Frustration among eight commuting Pauli strings on four qubits

Each site has a spin ½ with Pauli matrices X, Y, Z, and a string is a product of these. Using the relations among its commuting terms, find the lowest eigenvalue E₀ of
  (a) H = 3Y₁Y₂ − Y₁Y₃ + 2Y₁Y₄ − 2Y₂Y₃ + 2Y₂Y₄ + 2Y₃Y₄ − 3Z₁X₂X₃X₄ − 3Z₁Z₂X₃Z₄
  (b) H = −X₁Y₂ + X₁Y₃ − X₁Y₄ − Y₂Y₃ − Y₂Y₄ + Y₃Y₄ + Z₁X₂X₃Z₄ − Y₁X₂X₃X₄
  (c) H = −3Y₁Y₂ − 2Y₁Y₃ − 2Y₁Y₄ + 2Y₂Y₃ − 2Y₂Y₄ − 3Y₃Y₄ + 2Z₁Z₂Z₃Z₄ + X₁X₂Z₃Z₄
  (d) H = −X₁X₂ + X₁Y₃ − X₁Y₄ − X₂Y₃ + X₂Y₄ − Y₃Y₄ − Z₁Z₂X₃Z₄ + Z₁Y₂Z₃Z₄

(a) Give each string the sign that H favours: g₁ = −Y₁Y₂, g₂ = Y₁Y₃, g₃ = −Y₁Y₄, g₄ = Y₂Y₃, g₅ = −Y₂Y₄, g₆ = −Y₃Y₄, g₇ = Z₁X₂X₃X₄, g₈ = Z₁Z₂X₃Z₄. With the projectors uₖ = (1 − gₖ)/2,
  H = −18 + 6u₁ + 2u₂ + 4u₃ + 4u₄ + 4u₅ + 4u₆ + 6u₇ + 6u₈.

Where a product is −1, at least one factor is −1. Among the frustrated products are
  g₁g₂g₄ = (−Y₂Y₃)(Y₂Y₃) = −1, so u₁ + u₂ + u₄ ≥ 1
  g₁g₃g₅ = (Y₂Y₄)(−Y₂Y₄) = −1, so u₁ + u₃ + u₅ ≥ 1
With weights 2 and 4 they add up to 6u₁ + 2u₂ + 4u₃ + 2u₄ + 4u₅ ≥ 6. No coefficient exceeds H's, so E₀ ≥ −18 + 6 = −12.

The strings g₁, g₂, g₃ and g₇ are independent, so some state has g₁ = g₇ = 1, g₂ = g₃ = −1. In it
  g₄ = −g₁g₂ = 1
  g₅ = −g₁g₃ = 1
  g₆ = g₂g₃ = 1
  g₈ = −g₁g₃g₇ = 1
It pays for g₂ and g₃, and has energy −18 + 2 + 4 = −12. The bounds meet, so E₀ = −12.

(b) Let g₁ = X₁Y₂, g₂ = −X₁Y₃, g₃ = X₁Y₄, g₄ = Y₂Y₃, g₅ = Y₂Y₄, g₆ = −Y₃Y₄, g₇ = −Z₁X₂X₃Z₄, g₈ = Y₁X₂X₃X₄. Then
  H = −8 + 2u₁ + 2u₂ + 2u₃ + 2u₄ + 2u₅ + 2u₆ + 2u₇ + 2u₈.

Among the frustrated products are
  g₁g₂g₄ = (−Y₂Y₃)(Y₂Y₃) = −1, so u₁ + u₂ + u₄ ≥ 1
  g₃g₇g₈ = (−Y₁X₂X₃X₄)(Y₁X₂X₃X₄) = −1, so u₃ + u₇ + u₈ ≥ 1
With weights 2 and 2 they add up to 2u₁ + 2u₂ + 2u₃ + 2u₄ + 2u₇ + 2u₈ ≥ 4, so E₀ ≥ −8 + 4 = −4.

The strings g₁, g₂, g₃ and g₇ are independent, so some state has g₁ = g₂ = g₃ = g₇ = 1. In it
  g₄ = −g₁g₂ = −1
  g₅ = g₁g₃ = 1
  g₆ = g₂g₃ = 1
  g₈ = −g₃g₇ = −1
It pays for g₄ and g₈, and has energy −8 + 2 + 2 = −4. The bounds meet, so E₀ = −4.

(c) Let g₁ = Y₁Y₂, g₂ = Y₁Y₃, g₃ = Y₁Y₄, g₄ = −Y₂Y₃, g₅ = Y₂Y₄, g₆ = Y₃Y₄, g₇ = −Z₁Z₂Z₃Z₄, g₈ = −X₁X₂Z₃Z₄. Then
  H = −17 + 6u₁ + 4u₂ + 4u₃ + 4u₄ + 4u₅ + 6u₆ + 4u₇ + 2u₈.

Among the frustrated products are
  g₁g₇g₈ = (X₁X₂Z₃Z₄)(−X₁X₂Z₃Z₄) = −1, so u₁ + u₇ + u₈ ≥ 1
  g₄g₅g₆ = (−Y₃Y₄)(Y₃Y₄) = −1, so u₄ + u₅ + u₆ ≥ 1
With weights 2 and 4 they add up to 2u₁ + 4u₄ + 4u₅ + 4u₆ + 2u₇ + 2u₈ ≥ 6, so E₀ ≥ −17 + 6 = −11.

The strings g₁, g₂, g₃ and g₇ are independent, so some state has g₁ = g₂ = g₃ = g₇ = 1. In it
  g₄ = −g₁g₂ = −1
  g₅ = g₁g₃ = 1
  g₆ = g₂g₃ = 1
  g₈ = −g₁g₇ = −1
It pays for g₄ and g₈, and has energy −17 + 4 + 2 = −11. The bounds meet, so E₀ = −11.

(d) Let g₁ = X₁X₂, g₂ = −X₁Y₃, g₃ = X₁Y₄, g₄ = X₂Y₃, g₅ = −X₂Y₄, g₆ = Y₃Y₄, g₇ = Z₁Z₂X₃Z₄, g₈ = −Z₁Y₂Z₃Z₄. Then
  H = −8 + 2u₁ + 2u₂ + 2u₃ + 2u₄ + 2u₅ + 2u₆ + 2u₇ + 2u₈.

Among the frustrated products are
  g₁g₂g₄ = (−X₂Y₃)(X₂Y₃) = −1, so u₁ + u₂ + u₄ ≥ 1
  g₁g₃g₅ = (X₂Y₄)(−X₂Y₄) = −1, so u₁ + u₃ + u₅ ≥ 1
  g₂g₃g₆ = (−Y₃Y₄)(Y₃Y₄) = −1, so u₂ + u₃ + u₆ ≥ 1
  g₄g₅g₆ = (−Y₃Y₄)(Y₃Y₄) = −1, so u₄ + u₅ + u₆ ≥ 1
With weights 1, 1, 1 and 1 they add up to 2u₁ + 2u₂ + 2u₃ + 2u₄ + 2u₅ + 2u₆ ≥ 4, so E₀ ≥ −8 + 4 = −4.

The strings g₁, g₂, g₃ and g₇ are independent, so some state has g₁ = g₃ = g₇ = 1, g₂ = −1. In it
  g₄ = −g₁g₂ = 1
  g₅ = −g₁g₃ = −1
  g₆ = −g₂g₃ = 1
  g₈ = −g₁g₂g₇ = 1
It pays for g₂ and g₅, and has energy −8 + 2 + 2 = −4. The bounds meet, so E₀ = −4.